The fourth S level of three bosons on a centre of charge 6, by projecting the repulsion

Three identical spinless bosons of unit mass and charge −1 move around a fixed charge Z = 6. In the continuum and in atomic units, H = Σᵢ(pᵢ²/2 − 6/rᵢ) + Σᵢ<ⱼ 1/rᵢⱼ. The sector S has L = 0 and even parity, with multiplets at E₁ ≤ E₂ ≤ …. Enclose E₄.

Bounds and ranges are rounded outwards (lower ends down, upper ends up), with the blocks' levels rounded down. The shares kept and each step's gap come from the printed numbers.

Without repulsion the orbitals lie at −18/n², and S begins with 1s³ at −54; 1s²2s at −40.5; 1s²3s at −38; 1s²4s at −37.125; 1s²5s at −36.72. So E₄ ≥ −37.125. As Z → ∞ the fourth level becomes 1s²4s. The hydrogenic Slater integrals of 1s²4s, in units of Z, are F⁰ = 5/8 for 1s²; F⁰ = 22513/390625, G⁰ = 22848/9765625 for 1s4s.

For a projector P on pair functions, Cauchy–Schwarz gives 1/r₁₂ ≥ P(P r₁₂ P)⁻¹P (Bazley). With a single function this replaces ⟨1/r₁₂⟩ by 1/⟨r₁₂⟩. At Z = 6 the three pairs of 1s²4s S are:
pair | number | ⟨1/r₁₂⟩ | ⟨r₁₂⟩ | share kept
1s² S | 1 | F⁰ = 3.750 | 0.3646 | 73%
1s4s S | 2 | F⁰ + G⁰ = 0.3598 | 4.009 | 69%
Summed over pairs, that keeps 3.24 of a repulsion of 4.47.

Let P cover all pairs from 1s–4s, so that a boson outside this set feels no repulsion. Lower all omitted orbitals of each l to the first of them, written for instance ≥5s (Fox). This comparison Hamiltonian splits into blocks. The inner block, with all three in the set, has 20 states, starting at −45.497, −35.560, −34.169 and −33.653. The others have infinitely degenerate levels. Here are the lowest few, one for each symmetry of the core, which is named by its largest component:
1s² S + ≥5s: −33.152 − 18/25 ≥ −33.872
1s + ≥2p, ≥2p: −18.000 − 18/4 − 18/4 ≥ −27.000
The first undercuts −33.653, so E₄ ≥ −33.872.

Next we add hydrogenic shells or compact orbitals r^(l+j) exp(−12r), j = 0, 1, …, whose one-boson levels are also replaced by lower bounds. Compact (1,1) means one s and one p in all. At each step E₄ lies above the lesser of the two block columns, and below full CI in the same orbitals, all verified in interval arithmetic. Gaps are relative to 4.204, the best CI energy's rise above −37.125, and times leave out the integrals and the other moves.
step | added | states | inner block's fourth level | lowest other block | CI | gap | seconds | other moves tried, and their gaps
1 | 1s–4s | 20 | −33.653 | S + ≥5s at −33.872 | −31.938 | 46% | 0.02 | –
2 | 5s | 35 | −33.701 | S + ≥6s at −33.648 | −32.812 | 21% | <0.01 | compact (1,1): 31%
3 | compact (1,1) | 62 | −33.211 | S + ≥6s at −33.159 | −32.860 | 8.3% | <0.01 | 6s: 21%
4 | compact (2,2,1) | 116 | −33.068 | S + ≥6s at −33.022 | −32.900 | 4.0% | 0.01 | 6s: 8.3%
5 | compact (3,3,2,1) | 224 | −33.021 | S + ≥6s at −32.982 | −32.912 | 2.6% | 0.05 | 6s: 3.9%; 2p: 3.9%
6 | compact (5,4,3,2) | 483 | −32.995 | S + ≥6s at −32.965 | −32.918 | 1.8% | 0.05 | 6s: 2.5%; 2p: 2.6%
7 | compact (7,6,5,4,3) | 1485 | −32.971 | S + ≥6s at −32.947 | −32.921 | 1.2% | 0.1 | 6s: 1.8%; 2p: 1.8%
8 | 6s | 1628 | −32.970 | S + ≥7s at −32.815 | −32.921 | 1.2% | 0.1 | 2p: 1.2%
Step 2 moves the limiting block's ≥5s to ≥6s, worth 18(1/25 − 1/36) = 0.220, and the bound, now set by the inner block, gains 0.171. Thus −32.970 ≤ E₄ ≤ −32.921, from step 8.

These diagnostics are uncertified, and use unrounded values. The last CI state's repulsion of 3.92 comes mainly from the pair symmetries below. The fourth column is the share that the projection misses in each step's own CI state. The last is how far the fourth inner level, whichever state that then is, falls if this symmetry's repulsion is dropped.
symmetry | pairs | repulsion | missed at steps 1–8 | fall
S | 3.00 | 3.92 | 31%, 21%, 5.5%, 2.9%, 2.1%, 1.6%, 1.1%, 1.1% | 4.16
In all 0.042 is missed, 99.992% of it in S pairs, against a last gap of 0.049. Traces aside, the CI state (in brackets, the inner block's) has 2.999 (2.999) s bosons, and in unscreened orbitals it includes 61% (55%) 1s²5s, 28% (33%) 1s²4s, 8.2% (8.6%) 1s²3s and 1.6% (1.6%) 1s²2s.

The S continuum starts at the lowest S level of two bosons, which a separate calculation puts in [−32.407, −32.406]. So E₄ is bound by 0.514 to 0.564. Step 8's other eigenvalues put E₁ in [−43.657, −43.549], E₂ in [−34.615, −34.557] and E₃ in [−33.387, −33.336]. With the inner block's next level in place of its fourth, the lower bound on E₅ first clears −32.921 at step 8, with −32.815, which proves E₅ − E₄ ≥ 0.106.

Beyond first order, Δ = E₄ + (33/32)Z² − 0.74495Z lies in [−0.315, −0.265]. Projection and CI at other charges give:
Z = 4 (1s–7s, 2p + 25 compact): E₄ in [−13.814, −13.788], Δ in [−0.294, −0.267]
Z = 10 (1s–8s + 25 compact): E₄ in [−96.035, −95.935], Δ in [−0.360, −0.259]